Where Temple's bound loses for ¹A₁, ³A₁ and ³B₂ in LiH₂³⁺ (equilateral triangle, R = 1.25 bohr)

Two electrons move in the continuum around fixed nuclei: Li, H(1) and H(2) form an equilateral triangle of side R, where R = 1.25. In atomic units Ĥ = h₁ + h₂ + 1/r₁₂, with h = −∇²/2 − 3/r_Li − 1/r_H(1) − 1/r_H(2). Energies omit the nuclear repulsion, 1/1.25 + 2·3/1.25 = 5.6. The point group is C2v, with Li at (0, 0, 0.43), H(1) at (0, 0.63, −0.65) and H(2) at (0, −0.63, −0.65). In each of the sectors ¹A₁ (totally symmetric), ³A₁ and ³B₂ (transforming like y), the levels are E₀ ≤ E₁ ≤ …, with each multiplet counted once. How is a trial function's residual spread over kinetic energy, and what does weighting it gain?

Bounds are rounded outwards (lower ones and ρ down, upper ones up), and gaps and percentages come from the printed numbers. Gaps, w and w·m are rounded up, and shares of ‖r‖² down.

Certified lower bounds on the levels of h include −6.138 (1a₁), −3.216 (2a₁), −2.649 (1b₂), −2.055 (3a₁), −1.512 (2b₂), −1.473 (4a₁) and −1.228 (3b₂). Their sums bound the levels of Ĥ, as the repulsion is positive. Bazley's projection, 1/r₁₂ ≥ (Q r₁₂ Q)⁻¹ with Q spanned by the pairs of 40 orbitals, restores part of it:

sector | some low configurations without repulsion | Bazley's E₀ ≥ | Bazley's E₁ ≥
¹A₁ | (1a₁)² −12.276, 1a₁ 2a₁ −9.354, 1a₁ 3a₁ −8.193 | −10.705 | −8.428
³A₁ | 1a₁ 2a₁ −9.354, 1a₁ 3a₁ −8.193, 1a₁ 4a₁ −7.611 | −8.604 | −7.571
³B₂ | 1a₁ 1b₂ −8.787, 1a₁ 2b₂ −7.650, 1a₁ 3b₂ −7.366 | −8.053 | −7.117

For a normalized ψ of K symmetrized correlated Gaussians, λ = ⟨Ĥ⟩ is an upper bound and r = (Ĥ − λ)ψ is the residual. If λ < ρ ≤ E₁, then (Ĥ − E₀)(Ĥ − ρ) ≥ 0, which gives Temple's E₀ ≥ λ − ‖r‖²/(ρ − λ). Even with half its kinetic energy, h is certified to stay above −11.1. So with T the electrons' kinetic energy and any s > 0, Ĥ + c ≥ (T + s)/2 for c = 22.2 + s/2. Dividing the product by Ĥ + c discounts the residual's short wavelengths, and gives the weighted bound E₀ ≥ λ − μ(ρ + c)/(ρ − λ) for a certified μ ≥ 2⟨r|(T + s)⁻¹|r⟩. Both norms are rounded up far enough to cover the rounding of λ.

Both norms come from m(t) = ⟨r|exp(−tT)|r⟩, in which kinetic energies above about 1/t are damped: ‖r‖² = m(0), and μ must be at least 2∫exp(−st)m(t)dt over t > 0. That integrand is convex, so trapezoids overestimate it, and any μ ≥ Σ w·m will do. The weight w is exp(−st) times the lengths of the intervals beside t, with 2/s for the unbounded one. Each sector's first table has m for several bases, and that sum for the largest, all rounded up. Its second compares some smaller bases' gaps with their error, estimated by the height δ of their λ above the best one.

¹A₁ has ρ = −8.428, s = 5 and c = 24.7:

t | m, K = 16 | m, K = 64 | m, K = 256 | w | w·m
0 | 6.41 | 1.15 | 0.278 | 2.00×10⁻⁷ | 5.56×10⁻⁸
2×10⁻⁷ | not computed | not computed | 0.0307 | 1.00×10⁻⁶ | 3.07×10⁻⁸
1×10⁻⁶ | not computed | not computed | 0.00381 | 4.80×10⁻⁶ | 1.83×10⁻⁸
5×10⁻⁶ | not computed | 0.109 | 0.000849 | 1.90×10⁻⁵ | 1.62×10⁻⁸
2×10⁻⁵ | not computed | 0.0396 | 0.000363 | 9.50×10⁻⁵ | 3.45×10⁻⁸
0.0001 | 1.09 | 0.0119 | 0.000146 | 0.000480 | 7.01×10⁻⁸
0.0005 | 0.410 | 0.00354 | 5.25×10⁻⁵ | 0.00190 | 9.98×10⁻⁸
0.002 | 0.173 | 0.00120 | 1.76×10⁻⁵ | 0.00941 | 1.66×10⁻⁷
0.01 | 0.0445 | 0.000327 | 3.66×10⁻⁶ | 0.0457 | 1.68×10⁻⁷
0.05 | 0.00852 | 6.38×10⁻⁵ | 4.79×10⁻⁷ | 0.148 | 7.09×10⁻⁸
0.2 | 0.00157 | 7.44×10⁻⁶ | 4.53×10⁻⁸ | 0.203 | 9.20×10⁻⁹

The sum is at most 7.40×10⁻⁷. With μ = 7.40×10⁻⁷ and λ = −10.58086312 the gap is 7.40×10⁻⁷·16.272/2.15286312 ≤ 0.00000560, against Temple's 0.278/2.15286312 ≤ 0.130. So E₀ ∈ [−10.58086872, −10.58086312].

K | λ | δ | ‖r‖² | μ | Temple gap/δ | weighted gap/δ
4 | −10.511 | 0.0699 | 22.9 | 0.133 | 157 | 15
8 | −10.565 | 0.0159 | 13.1 | 0.0329 | 386 | 16
16 | −10.5777 | 0.00316 | 6.41 | 0.00720 | 944 | 17
32 | −10.58059 | 0.000273 | 2.87 | 0.000685 | 4884 | 19
64 | −10.580840 | 2.31×10⁻⁵ | 1.15 | 6.11×10⁻⁵ | 23125 | 20

³A₁ has ρ = −7.571, s = 5 and c = 24.7:

t | m, K = 16 | m, K = 64 | m, K = 256 | w | w·m
0 | 6.72 | 1.35 | 0.261 | 1.00×10⁻⁶ | 2.61×10⁻⁷
1×10⁻⁶ | not computed | not computed | 0.0115 | 5.00×10⁻⁶ | 5.75×10⁻⁸
5×10⁻⁶ | not computed | not computed | 0.00274 | 1.90×10⁻⁵ | 5.21×10⁻⁸
2×10⁻⁵ | not computed | 0.125 | 0.00108 | 9.50×10⁻⁵ | 1.03×10⁻⁷
0.0001 | 1.98 | 0.0392 | 0.000405 | 0.000480 | 1.95×10⁻⁷
0.0005 | 0.691 | 0.0112 | 0.000165 | 0.00190 | 3.14×10⁻⁷
0.002 | 0.269 | 0.00355 | 6.83×10⁻⁵ | 0.00941 | 6.43×10⁻⁷
0.01 | 0.0705 | 0.000923 | 1.93×10⁻⁵ | 0.0457 | 8.83×10⁻⁷
0.05 | 0.0145 | 0.000185 | 3.33×10⁻⁶ | 0.148 | 4.93×10⁻⁷
0.2 | 0.00222 | 2.40×10⁻⁵ | 3.84×10⁻⁷ | 0.203 | 7.80×10⁻⁸

The sum is at most 3.08×10⁻⁶. With μ = 3.08×10⁻⁶ and λ = −8.5900659 the gap is 3.08×10⁻⁶·17.129/1.0190659 ≤ 0.0000518, against Temple's 0.261/1.0190659 ≤ 0.257. So E₀ ∈ [−8.5901177, −8.5900659].

K | λ | δ | ‖r‖² | μ | Temple gap/δ | weighted gap/δ
1 | −7.788 | 0.802 | 27.5 | 1.17 | 158 | 115
2 | −8.339 | 0.251 | 26.1 | 0.393 | 135 | 35
4 | −8.483 | 0.107 | 18.4 | 0.136 | 189 | 24
8 | −8.561 | 0.0291 | 13.3 | 0.0565 | 462 | 34

³B₂ has ρ = −7.117, s = 5 and c = 24.7:

t | m, K = 16 | m, K = 64 | m, K = 256 | w | w·m
0 | 5.38 | 1.11 | 0.247 | 1.00×10⁻⁶ | 2.47×10⁻⁷
1×10⁻⁶ | not computed | not computed | 0.0137 | 5.00×10⁻⁶ | 6.85×10⁻⁸
5×10⁻⁶ | not computed | not computed | 0.00289 | 1.90×10⁻⁵ | 5.50×10⁻⁸
2×10⁻⁵ | not computed | 0.0832 | 0.00110 | 9.50×10⁻⁵ | 1.05×10⁻⁷
0.0001 | 1.30 | 0.0318 | 0.000430 | 0.000480 | 2.07×10⁻⁷
0.0005 | 0.387 | 0.0103 | 0.000195 | 0.00190 | 3.71×10⁻⁷
0.002 | 0.182 | 0.00366 | 9.28×10⁻⁵ | 0.00941 | 8.74×10⁻⁷
0.01 | 0.0666 | 0.000998 | 3.13×10⁻⁵ | 0.0457 | 1.44×10⁻⁶
0.05 | 0.0140 | 0.000223 | 5.82×10⁻⁶ | 0.148 | 8.62×10⁻⁷
0.2 | 0.00211 | 2.98×10⁻⁵ | 6.93×10⁻⁷ | 0.203 | 1.41×10⁻⁷

The sum is at most 4.38×10⁻⁶. With μ = 4.38×10⁻⁶ and λ = −8.0390658 the gap is 4.38×10⁻⁶·17.583/0.9220658 ≤ 0.0000836, against Temple's 0.247/0.9220658 ≤ 0.268. So E₀ ∈ [−8.0391494, −8.0390658].

K | λ | δ | ‖r‖² | μ | Temple gap/δ | weighted gap/δ
1 | −7.275 | 0.764 | 22.1 | 1.05 | 183 | 153
2 | −7.807 | 0.232 | 22.7 | 0.356 | 142 | 39
4 | −7.956 | 0.0831 | 16.0 | 0.122 | 229 | 31
8 | −8.016 | 0.0231 | 10.7 | 0.0422 | 515 | 36

At most 2.72 m(t) of ‖r‖² can lie at kinetic energies T < 1/t, so the rest lies higher. That share is shown for the largest basis, using a lower bound on its ‖r‖². The table also gives the factors by which the error and the two norms fall as K grows, and the enclosure's width relative to the ionization energy (the ion's ground energy, from a separate trial function, less this level's upper bound: −6.136 + 10.580 = 4.444 for ¹A₁, −6.136 + 8.590 = 2.454 for ³A₁, −6.136 + 8.039 = 1.903 for ³B₂).

sector | share of ‖r‖² | K | δ falls by | μ by | ‖r‖² by | width | seconds for the largest basis
¹A₁ | 1 − 2.72·0.00381/0.277 ≥ 96% at T > 1000000 | 16 → 64 | 137 | 118 | 5.6 | 0.00013% | 46
³A₁ | 1 − 2.72·0.0115/0.260 ≥ 87% at T > 1000000 | 2 → 8 | 8.6 | 7.0 | 2.0 | 0.0021% | 43
³B₂ | 1 − 2.72·0.0137/0.245 ≥ 84% at T > 1000000 | 2 → 8 | 10 | 8.4 | 2.1 | 0.0044% | 44